Two bosons and an impurity in a one-dimensional trap

Two identical bosons A of mass 1 and an atom B of mass 4 move on a continuous line, each in a harmonic trap with ħ = ω = 1. Pairs repel by gδ(x − x′), with g(AA) = 3 and g(AB) = 0.5. E is the lowest level of even parity of the internal motion, without the centre of mass's ½.

Bounds are rounded outwards (lower ones down, upper ones up). Gaps come from the printed numbers.

In mass-scaled coordinates this is a plane oscillator, where a pair of reduced mass μ makes a δ line of strength γ = g√μ: 3√(1/2) = 2.1213 for AA and 0.5√(4/5) = 0.44721 for AB. Each ordering fills a wedge of angle φ, with cos²φ = (1/2) × (4/5)/1² = 2/5 (50.768°) for AAB and cos²φ = (4/5) × (4/5)/4² = 1/25 (78.463°) for ABA. Free levels are 1, 3, 3, 5, 5, 5, 7, 7, …, and hard cores on all three pairs give 1 + 180°/78.463° in ABA, so 1 ≤ E ≤ 3.295.

In the free state with (0, 0) quanta along and across AA, √π V = 2.1213 + 2 × 0.44721 ≈ 3.016, so first order estimates 1 + 3.016/√π = 2.702.

Weinstein weakens each line by letting it act on only n Hermite modes. With G their free resolvent, each negative eigenvalue of 1/γ + G(ε) is a level lifted above ε. Take ε = 1.88 and the mode exp(−x²/2), which leaves 1.38 for the motion across. On one line G = Γ(−0.44)/2Γ(0.06) = −0.11181. Between lines √π G = Σⱼ C(2j, j) 4⁻ʲ cos²ʲφ/(2j + 1 − ε):
AA and AB: −1/0.88 + (1/5)/1.12 + (3/50)/3.12 + (1/50)/5.12 + (7/1000)/7.12 + …, so the whole series gives G = −0.52654
AB and the other AB: −1/0.88 + (1/50)/1.12 + (3/5000)/3.12 + 2.00×10⁻⁵/5.12 + 7.00×10⁻⁷/7.12 + …, so G = −0.63094.
On AA and the normalized sum of the AB modes (whose coupling to AA gains √2), 1/γ + G = [[0.47140 − 0.11181, −0.74464], [−0.74464, 2.23607 − 0.11181 − 0.63094]], with eigenvalues −0.0094 and 1.86. Of one free level under 1.88, none can stay, so E ≥ 1.88. At 1.93, [[0.408, −0.689], [−0.689, 1.576]] lifts zero of one, too few.

Rayleigh–Ritz with polynomials in each wedge's polar coordinates gives upper bounds. Gaps are relative to the shift from 1, about 0.946.
n | trial functions | lower | upper | gap | time
1 | 6 | 1.884 | 1.949 | 6.9% | 70 ms
2 | 15 | 1.9375 | 1.9463 | 0.93% | 70 ms
4 | 45 | 1.9442 | 1.9462 | 0.21% | 80 ms
8 | 91 | 1.94562 | 1.94618 | 0.059% | 0.12 s
16 | 191 | 1.94599 | 1.94618 | 0.020% | 0.21 s
32 | 305 | 1.946113 | 1.946171 | 0.0061% | 0.50 s
So 1.946113 ≤ E ≤ 1.946171. Eight modes give 1.424 without AA (whose trial ⟨V⟩ is 0.220) and 1.599 without AB (whose trial ⟨V⟩ is 0.296).

The same methods enclose the other low levels of this symmetry.
level | free | bounds (lower at n = 8) | all cores hard
second | 3 | [3.53583, 3.53594] | 1 + 180°/50.768° ≈ 4.546 in AAB
third | 3 | [3.8396, 3.8408] | 3 + 180°/78.463° ≈ 5.294 in ABA
fourth | 5 | [5.46238, 5.46262] | 3 + 180°/50.768° ≈ 6.546 in AAB
fifth | 5 | [5.72603, 5.72623] | 5 + 180°/78.463° ≈ 7.294 in ABA
sixth | 5 | [5.7718, 5.7734] | 1 + 540°/78.463° ≈ 7.882 in ABA

Scaling all couplings:
g(AA), g(AB) | lower at n = 16 | upper
0.3, 0.05 | 1.1584786 | 1.1584798
1.5, 0.25 | 1.612515 | 1.612573
6, 1 | 2.31018 | 2.31051
30, 5 | 2.99995 | 3.00017